A particle in a polyiamond of 20 triangles

·· ▲A ·· ▲B ▼C ▲D ·· ··
▲E ▼F ▲G ▼H ▲I ▼J ▲K ▼L
▼M ▲N ▼O ▲P ▼Q ▲R ·· ··
▲S ▼T ·· ·· ·· ·· ·· ··

These equilateral triangles of side 1 are joined along their common edges. Bound the lowest eigenvalue λ₁ of the continuum −∇² with hard walls. How fast do the bounds converge?

Bounds are rounded outwards (lower ones down, upper ones up), and the tabulated levels μ are rounded down. Gaps and errors come from the printed numbers.

The area is 5√3, so Faber–Krahn gives λ₁ ≥ 2.097. Along the three lattice directions, chord lengths ℓ are at most (4, 4, 3) in G and H; (4, 3, 3) in I and O; (3, 3, 3) in P and Q. Each chord costs at least π²/ℓ², |∇ψ|² is 2/3 of the three squared derivatives' sum, and no triangle, listed or not, has a smaller Σ1/ℓ² than the first, so λ₁ ≥ (2π²/3)(1/16 + 1/16 + 1/9) ≥ 1.553.

Crouzeix–Raviart functions are linear on each triangle and match only at edge midpoints. Their lowest level μ obeys μu = 16u − 4s, where s sums u over the other edges of an edge's two triangles. By Collatz–Wielandt, the largest s/u for any positive u on the 22 inner edges bounds μ from below:

edge | u | s | s/u ≤
AF | 37 | 42 + 80 = 122 | 3.298
BC | 25 | 65 + 19 = 84 | 3.360
BH | 65 | 25 + 98 + 93 = 216 | 3.324
CD | 19 | 25 + 39 = 64 | 3.369
DJ | 39 | 19 + 73 + 37 = 129 | 3.308
EF | 42 | 37 + 24 + 80 = 141 | 3.358
EM | 24 | 42 + 38 = 80 | 3.334
FG | 80 | 37 + 42 + 98 + 92 = 269 | 3.363
GH | 98 | 65 + 80 + 92 + 93 = 330 | 3.368
GO | 92 | 80 + 98 + 68 + 64 = 310 | 3.370
HI | 93 | 65 + 98 + 73 + 77 = 313 | 3.366
IJ | 73 | 39 + 93 + 77 + 37 = 246 | 3.370
IQ | 77 | 93 + 73 + 54 + 39 = 259 | 3.364
JK | 37 | 39 + 73 + 11 = 123 | 3.325
KL | 11 | 37 | 3.364
MN | 38 | 24 + 68 + 35 = 127 | 3.343
NO | 68 | 92 + 38 + 35 + 64 = 229 | 3.368
NT | 35 | 38 + 68 + 11 = 117 | 3.343
OP | 64 | 92 + 68 + 54 = 214 | 3.344
PQ | 54 | 77 + 64 + 39 = 180 | 3.334
QR | 39 | 77 + 54 = 131 | 3.359
ST | 11 | 35 | 3.182

So μ ≥ 16 − 4×246/73 = 184/73, from IJ. Liu's bound 1/λ₁ ≤ 1/μ + (0.1893h)² allows for what such functions miss on triangles of side h. With h = 1 it gives λ₁ ≥ 2.311. From above, take a continuous piecewise linear ψ with these values on the lattice with h = 1/2, where dots lie on the wall:

         ·       ·   ·   ·
       ·   ·   ·   6   5   ·
     ·   4   ·  11  12   7   ·   ·   ·
   ·   7  12  16  17  11   4   1   ·
 ·   6  13  17  18  13   ·   ·   ·
   ·   7  11  12  10   5   ·
     ·   4   ·   ·   ·   ·   ·
   ·   1   ·
 ·   ·   ·

With Σψ² = 2710 and Σψψ′ = 6417 over neighbouring pairs, λ₁ ≤ 32(8130 − 6417)/(8130 + 6417) ≤ 3.769. On finer meshes, the same two methods give:

h | edges | μ | lower | upper | gap/upper | time
1/2 | 104 | 2.9899 | 2.9119 | 3.7638 | 23% | 10 ms
1/4 | 448 | 3.16787 | 3.1455 | 3.4497 | 8.8% | 20 ms
1/8 | 1856 | 3.2404 | 3.2345 | 3.3496 | 3.4% | 60 ms
1/16 | 7552 | 3.269968 | 3.26847 | 3.31390 | 1.4% | 0.5 s (also bounding λ₂ to λ₅)

Given λ₂ ≥ 5.67 from the last mesh, Lehmann–Goerisch with 2185 quartic functions narrows this to 3.29082 ≤ λ₁ ≤ 3.29107.

Against λ₁ ≈ 3.29095, halving h divides the lower bound's error by 2.61, 2.58 and 2.51 in turn, and the upper bound's by 2.98, 2.71 and 2.56. The widest corners are 300°, where ψ grows as r^(3/5), so the factor should tend to 2^(6/5) = 2.30 rather than 4.